# Selected configuration interaction with a rigorous bound on everything left out: one C–C σ bond and one C–O π bond of alanine with its O5–C4–O6–H13 dihedral at 0°

Alanine (C₃H₇NO₂, SMILES CC(N)C(=O)O, with its heavy atoms numbered from the left), with its O5–C4–O6–H13 dihedral at 0°. Bond lengths in Å: C2–C4 1.53; C4–O5 1.20. We keep 4 electrons in 4 localized RHF/6-31G orbitals, and freeze the other 44. Filled in the mean field: 1 = σ(C2–C4), 2 = π(C4–O5). Empty: 3 = π*(C4–O5), 4 = σ*(C2–C4). The exchange integrals (pq|pq) listed below are rounded up, to keep the repulsion positive.

H = Σ h_pq E_pq + ½ Σ (pq|rs) (E_pq E_rs − δ_qr E_ps), where E_pq = a†_p↑ a_q↑ + a†_p↓ a_q↓. It is defined by these rounded integrals, in units of 10 millihartree, with h_pq = h_qp and (pq|rs) = (qp|rs) = (rs|pq). Any others are zero.
h11 = −221, h22 = −183, h33 = −151, h44 = −119, h14 = 16, h23 = −6
(11|11) = 71, (11|22) = 35, (11|33) = 46, (11|44) = 63, (22|22) = 60, (22|33) = 50, (22|44) = 34, (33|33) = 55, (33|44) = 44, (44|44) = 62
(12|12) = 2, (13|13) = 4, (14|14) = 16, (23|23) = 15, (24|24) = 1, (34|34) = 3
(11|14) = −3, (11|23) = 9, (22|14) = −7, (22|23) = −11, (33|14) = −11, (33|23) = 2, (44|14) = 1, (44|23) = 8
(12|13) = 2, (12|24) = −1, (12|34) = −2, (13|24) = −1, (13|34) = −3, (14|23) = −3, (24|34) = 1

Proved bounds are rounded outwards, and the gaps between them come from the printed numbers. Means, estimates and other approximate numbers below are rounded one at a time, so a list of them can miss its exact total in the last digit, and one that shows as zero may just be small.

Let E be the lowest energy of 4 electrons with total spin 0. Diagonalizing H among a few configurations gives an upper bound, and second-order perturbation theory estimates what the others add. The aim is to turn that estimate into a lower bound, without using any matrix element between two of the others. Write n1 = E_11, T12 = E_12 + E_21 and so on.

## A cheap bound that depends only on the occupations

Let δn = n − (2, 2, 0, 0), and let X_pq be δn_p for p = q and T_pq for p < q. Let W = ½ Σ (pq|rs) X_pq X_rs, summed over p ≤ q and r ≤ s. Then H − W is a one-electron operator, which is h plus the mean field's Hartree potential, less its Hartree energy and the self-interaction ½ Σ (pr|rq) E_pq:
H − W = −577 − 55.5 δn1 − 32 δn2 + 2.5 δn3 + 34 δn4 − T14 − 7 T23
Completing the square on each T in W leaves a screened repulsion between the δn alone. Rounded, with its diagonal lowered until an exact Cholesky factorization shows that W − W′ is a sum of squares, it is
W′ = 32.5 δn1² + 22.5 δn2² + 23 δn3² + 28 δn4² + 41 δn1 δn2 + 44 δn1 δn3 + 58 δn1 δn4 + 45 δn2 δn3 + 41 δn2 δn4 + 45 δn3 δn4
Squaring a_p ± a_q and its adjoint shows that ±T_pq is at most n_p + n_q, at most 4 − n_p − n_q, and so at most 2. Bound each T in H − W by the first of these if the mean field puts fewer than two electrons in p and q, by the second if it puts more, and otherwise by 2. Then H ≥ M, where
M = −593 − 55.5 δn1 − 32 δn2 + 2.5 δn3 + 34 δn4 + W′

From here on, write the occupations in a row, and measure energies from that of the mean-field determinant 2200, which is −541. M is −52 there, so it is a poor bound by itself. But it is positive for most occupations, and only two of the 19 ways to occupy the orbitals with this spin have M ≤ 0:
2200: −52, 2110: −17

## Completing the square on the coupling

Let P project on some chosen occupations, with all their spin couplings, and Q on the rest. Take an energy L below the M of all the rest, and let D = Q (M − L) Q and C = Q H P. Then
H − L = (D + C)† D⁻¹ (D + C) + Q (H − M) Q + [P (H − L) P − C† D⁻¹ C].
The first two terms are nonnegative, so E ≥ L whenever the small matrix in brackets is. That matrix is second-order perturbation theory, with M in its denominators in place of the true energies. In each round below, the matrix in brackets was checked to be positive in exact arithmetic, and the upper bound, which is the lowest eigenvalue of PHP rounded up, was checked too. We stop if the two bounds differ by less than 1 millihartree plus 12% of the upper bound's size. Start with P as the occupations just listed.

## Round 1

P has two states. The upper bound is −0.03, and the highest L that works is −11.37. The lowest eigenvector x of the matrix in brackets has its main weights of about 0.97 on 2200 and 0.03 on 2110.
For the main occupations outside P, the table shows the length v of the part of Hx that has them, the mean energy H̄ of that part, and how much it lowers the energy of x in perturbation theory and in the bound. The table has up to ten of them, those for which its last column is largest.

| occupations | v | H̄ | M | v²/(H̄ − L) | v²/(M − L) |
| --- | --- | --- | --- | --- | --- |
| 2020 | 17.72 | 99.0 | 19 | 2.84 | 10.34 |
| 2002 | 1.23 | 214.0 | 118 | 0.01 | 0.01 |
| 1201 | 0.70 | 109.0 | 40 | 0.00 | 0.01 |
| 1111 | 6.05 | 158.5 | 76 | 0.22 | 0.42 |
| 1021 | 0.87 | 206.0 | 113 | 0.00 | 0.01 |
| 0220 | 3.45 | 158.0 | 110 | 0.07 | 0.10 |
| 0202 | 15.76 | 193.0 | 137 | 1.22 | 1.67 |
| 0112 | 2.78 | 248.0 | 174 | 0.03 | 0.04 |

Summed over everything outside P, with unrounded values, the energy of x is lowered by about 4.39 in perturbation theory and by 12.60 in the bound.
In the table, the difference is largest for 2020, so move that into P.

## Round 2

P has three states. The upper bound is −2.48, and the highest L that works is −4.73. The lowest eigenvector x of the matrix in brackets has its main weights of about 0.97 on 2200 and 0.02 on 2020.

| occupations | v | H̄ | M | v²/(H̄ − L) | v²/(M − L) |
| --- | --- | --- | --- | --- | --- |
| 2002 | 0.62 | 214.0 | 118 | 0.00 | 0.00 |
| 1201 | 0.28 | 109.0 | 40 | 0.00 | 0.00 |
| 1111 | 5.20 | 153.8 | 76 | 0.17 | 0.33 |
| 1021 | 0.96 | 206.0 | 113 | 0.00 | 0.01 |
| 0220 | 3.43 | 158.0 | 110 | 0.07 | 0.10 |
| 0202 | 15.77 | 193.0 | 137 | 1.26 | 1.75 |
| 0112 | 1.12 | 248.0 | 174 | 0.00 | 0.01 |
| 0022 | 2.47 | 288.0 | 212 | 0.02 | 0.03 |

Summed over everything outside P, with unrounded values, the energy of x is lowered by about 1.53 in perturbation theory and by 2.24 in the bound.
In the table, the difference is largest for 1111 and 0202, so move those into P.

## Round 3

P has six states. The upper bound is −3.92, and the highest L that works is −4.14. The lowest eigenvector x of the matrix in brackets has its main weights of about 0.96 on 2200 and 0.02 on 2020.

Summed over everything outside P, with unrounded values, the energy of x is lowered by about 0.15 in perturbation theory and by 0.21 in the bound.
The two bounds are now close, so stop here.

## Result

So −545.14 ≤ E ≤ −544.92 is proved for this Hamiltonian. The window is 0.22 wide (about 2.2 millihartree), against the 3.92 by which the upper bound lies below the mean-field determinant. Diagonalizing in floating point gives E ≈ −545.07, which isn't part of the proof.

# The same method for 5 electrons in 5 orbitals of the radical [NH2][Ca] with its N–H4 bond stretched to 1.30 Å

The radical CaH₂N (SMILES [NH2][Ca]), with its N–H4 bond stretched from 1.02 to 1.30 Å. We keep 5 electrons in 5 localized ROHF/def2-SVP orbitals of the doublet, and freeze the other 24. Filled in the mean field: 1 = σ(N–H4), 2 = p(N). Half filled: 3 = s(Ca). Empty: 4 = p(Ca), 5 = σ*(N–H4). The exchange integrals (pq|pq) listed below are rounded up, to keep the repulsion positive.

H = Σ h_pq E_pq + ½ Σ (pq|rs) (E_pq E_rs − δ_qr E_ps), where E_pq = a†_p↑ a_q↑ + a†_p↓ a_q↓. It is defined by these rounded integrals, in millihartree, with h_pq = h_qp and (pq|rs) = (qp|rs) = (rs|pq). Any others are zero.
h11 = −2212, h22 = −1970, h33 = −804, h44 = −839, h55 = −1657, h12 = −27, h13 = 8, h14 = −45, h15 = −280, h23 = −37, h24 = 153, h25 = −21, h34 = 24, h35 = 33, h45 = −19
(11|11) = 616, (11|22) = 461, (11|33) = 145, (11|44) = 187, (11|55) = 596, (22|22) = 576, (22|33) = 162, (22|44) = 214, (22|55) = 470, (33|33) = 227, (33|44) = 213, (33|55) = 144, (44|44) = 241, (44|55) = 186, (55|55) = 628
(12|12) = 30, (13|13) = 1, (14|14) = 3, (15|15) = 172, (23|23) = 2, (24|24) = 18, (25|25) = 21, (34|34) = 44, (35|35) = 2, (45|45) = 3
(11|12) = 8, (11|13) = 1, (11|14) = 21, (11|15) = 26, (11|23) = 13, (11|24) = −47, (11|25) = 9, (11|34) = −8, (11|35) = −15, (11|45) = 2, (22|12) = 8, (22|13) = −3, (22|14) = 11, (22|15) = 131, (22|23) = 16, (22|24) = −66, (22|25) = 8, (22|34) = −6, (22|35) = −6, (22|45) = 7, (33|12) = −3, (33|13) = −2, (33|14) = −1, (33|15) = 13, (33|23) = −3, (33|24) = 4, (33|25) = −1, (33|35) = 3, (44|12) = −5, (44|13) = −2, (44|14) = −1, (44|15) = 23, (44|23) = −1, (44|24) = 3, (44|25) = −2, (44|34) = −2, (44|35) = 3, (55|12) = 8, (55|13) = 2, (55|14) = 21, (55|15) = 17, (55|23) = 13, (55|24) = −52, (55|25) = 8, (55|34) = −7, (55|35) = −15, (55|45) = 2
(12|13) = 1, (12|14) = −4, (12|15) = 3, (12|23) = −1, (12|24) = −4, (12|25) = 21, (12|34) = 3, (12|35) = 1, (12|45) = −5, (13|15) = −7, (13|24) = 1, (13|25) = 1, (13|34) = −1, (13|45) = −1, (14|15) = 1, (14|23) = 1, (14|24) = −3, (14|25) = −4, (14|34) = −1, (14|35) = −1, (14|45) = 1, (15|23) = 6, (15|24) = −27, (15|25) = 4, (15|34) = 1, (15|35) = 2, (15|45) = 11, (23|24) = −4, (23|25) = −1, (23|34) = 2, (23|45) = 1, (24|25) = −2, (24|34) = −3, (24|35) = 1, (24|45) = −2, (25|34) = 1, (25|35) = 1, (25|45) = −5, (34|45) = 3

Let E be the lowest energy of 5 electrons with total spin 1/2.

## A cheap bound that depends only on the occupations

Let δn = n − (2, 2, 1, 0, 0), and let X_pq be δn_p for p = q and T_pq for p < q. Let W = ½ Σ (pq|rs) X_pq X_rs, summed over p ≤ q and r ≤ s. Then H − W is a one-electron operator, which is h plus the mean field's Hartree potential, less its Hartree energy and the self-interaction ½ Σ (pr|rq) E_pq:
H − W = −5819.5 − 324 δn1 − 57.5 δn2 − 101 δn3 + 21.5 δn4 + 206 δn5 − 6.5 T12 + 2.5 T13 + 5 T14 + 14.5 T15 + 12 T23 − 34 T24 + 3.5 T25 − T34 + 2.5 T35 − 1.5 T45
Completing the square on each T in W leaves a screened repulsion between the δn alone. Rounded, with its diagonal lowered until an exact Cholesky factorization shows that W − W′ is a sum of squares, it is
W′ = 152 δn1² + 151 δn2² + 103.5 δn3² + 110 δn4² + 156 δn5² + 271 δn1 δn2 + 186 δn1 δn3 + 224 δn1 δn4 + 288 δn1 δn5 + 183 δn2 δn3 + 223 δn2 δn4 + 267 δn2 δn5 + 197 δn3 δn4 + 187 δn3 δn5 + 229 δn4 δn5
Squaring a_p ± a_q and its adjoint shows that ±T_pq is at most n_p + n_q, at most 4 − n_p − n_q, and so at most 2. Bound each T in H − W by the first of these if the mean field puts fewer than two electrons in p and q, by the second if it puts more, and otherwise by 2. Then H ≥ M, where
M = −5951.5 − 315 δn1 − 39 δn2 − 90 δn3 + 19 δn4 + 202 δn5 + W′

From here on, write the occupations in a row, and measure energies from that of the mean-field determinant 22100, which is −5581. M is −370.5 there, so it is a poor bound by itself. But it is positive for most occupations, and only eleven of the 51 ways to occupy the orbitals with this spin have M ≤ 0:
22100: −370.5, 22010: −245, 22001: −6, 21200: −350, 21110: −274.5, 21101: −89.5, 21020: −166, 20210: −161, 20201: −30, 20120: −102.5, 12200: −76

## Completing the square on the coupling

In each round below, the matrix in brackets was checked to be positive in exact arithmetic, and the upper bound, which is the lowest eigenvalue of PHP rounded up, was checked too. Start with P as the occupations just listed.

## Round 1

P has 13 states. The upper bound is −0.4, and the highest L that works is −50.6. The lowest eigenvector x of the matrix in brackets has its main weights of about 0.98 on 22100.

| occupations | v | H̄ | M | v²/(H̄ − L) | v²/(M − L) |
| --- | --- | --- | --- | --- | --- |
| 20111 | 3.7 | 675 | 47.5 | 0.0 | 0.1 |
| 20102 | 19.9 | 898 | 271.5 | 0.4 | 1.2 |
| 12110 | 3.7 | 490 | 1.5 | 0.0 | 0.3 |
| 12101 | 5.9 | 732 | 166.5 | 0.0 | 0.2 |
| 11201 | 16.1 | 927 | 192 | 0.3 | 1.1 |
| 11120 | 5.8 | 1117 | 141.5 | 0.0 | 0.2 |
| 11111 | 64.7 | 1005 | 271.5 | 4.0 | 13.0 |
| 11102 | 9.3 | 930 | 475.5 | 0.1 | 0.2 |
| 02102 | 170.7 | 1173 | 743.5 | 23.8 | 36.7 |
| 01112 | 19.0 | 1425 | 857.5 | 0.2 | 0.4 |

Summed over everything outside P, with unrounded values, the energy of x is lowered by about 29.1 in perturbation theory and by 53.6 in the bound.
In the table, the difference is largest for 11111 and 02102, so move those into P.

## Round 2

P has 19 states. The upper bound is −27.1, and the highest L that works is −29.5. The lowest eigenvector x of the matrix in brackets has its main weights of about 0.97 on 22100 and 0.02 on 02102.

Summed over everything outside P, with unrounded values, the energy of x is lowered by about 1.0 in perturbation theory and by 3.3 in the bound.
The two bounds are now close, so stop here.

## Result

So −5610.5 ≤ E ≤ −5608.1 is proved for this Hamiltonian. The window is 2.4 millihartree wide, against the 27.1 by which the upper bound lies below the mean-field determinant. Diagonalizing in floating point gives E ≈ −5608.7, which isn't part of the proof.

# The same method for 5 electrons in 5 orbitals of the radical [N]=C1CO1

The radical C₂H₂NO (SMILES [N]=C1CO1, with its heavy atoms numbered from the left). Its heavy atoms lie in the xy plane. Bond lengths in Å: N–C2 1.19; C2–C3 1.51. We keep 5 electrons in 5 localized ROHF/6-31G orbitals of the doublet, and freeze the other 24. Filled in the mean field: 1 = σ(C2–C3), 2 = πz(N–C2). Half filled: 3 = p(N). Empty: 4 = πz*(N–C2), 5 = σ*(C2–C3). The exchange integrals (pq|pq) listed below are rounded up, to keep the repulsion positive.

H = Σ h_pq E_pq + ½ Σ (pq|rs) (E_pq E_rs − δ_qr E_ps), where E_pq = a†_p↑ a_q↑ + a†_p↓ a_q↓. It is defined by these rounded integrals, in units of 5 millihartree, with h_pq = h_qp and (pq|rs) = (qp|rs) = (rs|pq). Any others are zero.
h11 = −483, h22 = −448, h33 = −403, h44 = −376, h55 = −319, h13 = −23, h15 = −48, h24 = 3, h35 = 12
(11|11) = 122, (11|22) = 75, (11|33) = 68, (11|44) = 83, (11|55) = 114, (22|22) = 105, (22|33) = 94, (22|44) = 103, (22|55) = 76, (33|33) = 113, (33|44) = 91, (33|55) = 70, (44|44) = 109, (44|55) = 85, (55|55) = 115
(12|12) = 4, (13|13) = 11, (14|14) = 5, (15|15) = 29, (23|23) = 4, (24|24) = 32, (25|25) = 3, (34|34) = 3, (35|35) = 11, (45|45) = 5
(11|13) = −13, (11|15) = 9, (11|24) = −17, (11|35) = 8, (22|13) = 11, (22|15) = 16, (22|24) = 8, (22|35) = −12, (33|13) = 15, (33|15) = 5, (33|24) = 22, (33|35) = −17, (44|13) = 8, (44|15) = 19, (44|24) = 1, (44|35) = −10, (55|13) = −11, (55|15) = 7, (55|24) = −16, (55|35) = 8
(12|14) = −3, (12|23) = 1, (12|25) = 2, (12|34) = 1, (12|45) = −3, (13|15) = 6, (13|24) = 9, (13|35) = −9, (14|23) = 1, (14|25) = −3, (14|45) = 4, (15|24) = −9, (15|35) = −7, (23|25) = −1, (23|34) = 3, (23|45) = −1, (24|35) = −10, (25|34) = −1, (25|45) = −3, (34|45) = −1

Let E be the lowest energy of 5 electrons with total spin 1/2.

## A cheap bound that depends only on the occupations

Let δn = n − (2, 2, 1, 0, 0), and let X_pq be δn_p for p = q and T_pq for p < q. Let W = ½ Σ (pq|rs) X_pq X_rs, summed over p ≤ q and r ≤ s. Then H − W is a one-electron operator, which is h plus the mean field's Hartree potential, less its Hartree energy and the self-interaction ½ Σ (pr|rq) E_pq:
H − W = −1520.5 − 106.5 δn1 − 68 δn2 − 37 δn3 + 10 δn4 + 49.5 δn5 − 10 T13 + 0.5 T15 + 4 T24 − 10.5 T35
Completing the square on each T in W leaves a screened repulsion between the δn alone. Rounded, with its diagonal lowered until an exact Cholesky factorization shows that W − W′ is a sum of squares, it is
W′ = 47.5 δn1² + 43.5 δn2² + 41.5 δn3² + 46 δn4² + 48 δn5² + 81 δn1 δn2 + 86 δn1 δn3 + 82 δn1 δn4 + 93 δn1 δn5 + 77 δn2 δn3 + 88 δn2 δn4 + 82 δn2 δn5 + 79 δn3 δn4 + 87 δn3 δn5 + 86 δn4 δn5
Squaring a_p ± a_q and its adjoint shows that ±T_pq is at most n_p + n_q, at most 4 − n_p − n_q, and so at most 2. Bound each T in H − W by the first of these if the mean field puts fewer than two electrons in p and q, by the second if it puts more, and otherwise by 2. Then H ≥ M, where
M = −1550 − 96.5 δn1 − 68 δn2 − 37.5 δn3 + 10 δn4 + 39 δn5 + W′

From here on, write the occupations in a row, and measure energies from that of the mean-field determinant 22100, which is −1437. M is −113 there, so it is a poor bound by itself. But it is positive for most occupations, and only six of the 51 ways to occupy the orbitals with this spin have M ≤ 0:
22100: −113, 22010: −57, 22001: −34, 21200: −74.5, 21110: −33.5, 12200: −51

## Completing the square on the coupling

In each round below, the matrix in brackets was checked to be positive in exact arithmetic, and the upper bound, which is the lowest eigenvalue of PHP rounded up, was checked too. Start with P as the occupations just listed.

## Round 1

P has seven states. The upper bound is −0.24, and the highest L that works is −34.04. The lowest eigenvector x of the matrix in brackets has its main weights of about 0.88 on 22100, 0.04 on 22001 and 0.08 on 12200.

| occupations | v | H̄ | M | v²/(H̄ − L) | v²/(M − L) |
| --- | --- | --- | --- | --- | --- |
| 21011 | 22.64 | 247.9 | 47.5 | 1.82 | 6.29 |
| 20120 | 30.60 | 173.0 | 49 | 4.52 | 11.28 |
| 20021 | 7.04 | 317.0 | 132 | 0.14 | 0.30 |
| 12101 | 25.74 | 154.0 | 25 | 3.52 | 11.22 |
| 12002 | 3.94 | 283.0 | 106 | 0.05 | 0.11 |
| 11210 | 25.58 | 213.0 | 29.5 | 2.65 | 10.30 |
| 11111 | 19.45 | 296.2 | 107.5 | 1.15 | 2.67 |
| 10220 | 8.18 | 262.0 | 113 | 0.23 | 0.46 |
| 02120 | 4.49 | 311.0 | 146 | 0.06 | 0.11 |
| 02102 | 24.02 | 331.0 | 168 | 1.58 | 2.86 |

Summed over everything outside P, with unrounded values, the energy of x is lowered by about 15.89 in perturbation theory and by 45.95 in the bound.
In the table, the difference is largest for 21011, 20120, 12101 and 11210, so move those into P.

## Round 2

P has 14 states. The upper bound is −7.92, and the highest L that works is −15.06. The lowest eigenvector x of the matrix in brackets has its main weights of about 0.95 on 22100 and 0.03 on 20120.

| occupations | v | H̄ | M | v²/(H̄ − L) | v²/(M − L) |
| --- | --- | --- | --- | --- | --- |
| 20201 | 1.31 | 159.0 | 57 | 0.01 | 0.02 |
| 20102 | 2.35 | 319.0 | 139 | 0.02 | 0.04 |
| 12002 | 6.40 | 283.0 | 106 | 0.14 | 0.34 |
| 11111 | 13.88 | 282.1 | 107.5 | 0.65 | 1.57 |
| 10121 | 6.19 | 328.7 | 193 | 0.11 | 0.18 |
| 02201 | 5.05 | 280.0 | 90 | 0.09 | 0.24 |
| 02120 | 4.19 | 311.0 | 146 | 0.05 | 0.11 |
| 02102 | 28.77 | 331.0 | 168 | 2.39 | 4.52 |
| 01211 | 2.60 | 382.1 | 173.5 | 0.02 | 0.04 |
| 00122 | 4.61 | 506.0 | 342 | 0.04 | 0.06 |

Summed over everything outside P, with unrounded values, the energy of x is lowered by about 3.55 in perturbation theory and by 7.19 in the bound.
In the table, the difference is largest for 11111 and 02102, so move those into P.

## Round 3

P has 20 states. The upper bound is −10.91, and the highest L that works is −12.60. The lowest eigenvector x of the matrix in brackets has its main weights of about 0.94 on 22100 and 0.03 on 20120.

| occupations | v | H̄ | M | v²/(H̄ − L) | v²/(M − L) |
| --- | --- | --- | --- | --- | --- |
| 20201 | 1.35 | 159.0 | 57 | 0.01 | 0.03 |
| 20102 | 2.17 | 319.0 | 139 | 0.01 | 0.03 |
| 20021 | 2.43 | 317.0 | 132 | 0.02 | 0.04 |
| 12002 | 8.36 | 283.0 | 106 | 0.24 | 0.59 |
| 10121 | 6.22 | 329.4 | 193 | 0.11 | 0.19 |
| 02201 | 7.34 | 280.0 | 90 | 0.18 | 0.53 |
| 02120 | 3.93 | 311.0 | 146 | 0.05 | 0.10 |
| 01211 | 1.44 | 376.8 | 173.5 | 0.01 | 0.01 |
| 01112 | 2.97 | 393.5 | 253.5 | 0.02 | 0.03 |
| 00122 | 8.48 | 506.0 | 342 | 0.14 | 0.20 |

Summed over everything outside P, with unrounded values, the energy of x is lowered by about 0.80 in perturbation theory and by 1.76 in the bound.
In the table, the difference is largest for 12002, 10121 and 02201, so move those into P.

## Round 4

P has 24 states. The upper bound is −11.42, and the highest L that works is −11.92. The lowest eigenvector x of the matrix in brackets has its main weights of about 0.94 on 22100 and 0.03 on 20120.

Summed over everything outside P, with unrounded values, the energy of x is lowered by about 0.29 in perturbation theory and by 0.50 in the bound.
The two bounds are now close, so stop here.

## Result

So −1448.92 ≤ E ≤ −1448.42 is proved for this Hamiltonian. The window is 0.50 wide (about 2.5 millihartree), against the 11.42 by which the upper bound lies below the mean-field determinant. Diagonalizing in floating point gives E ≈ −1448.72, which isn't part of the proof.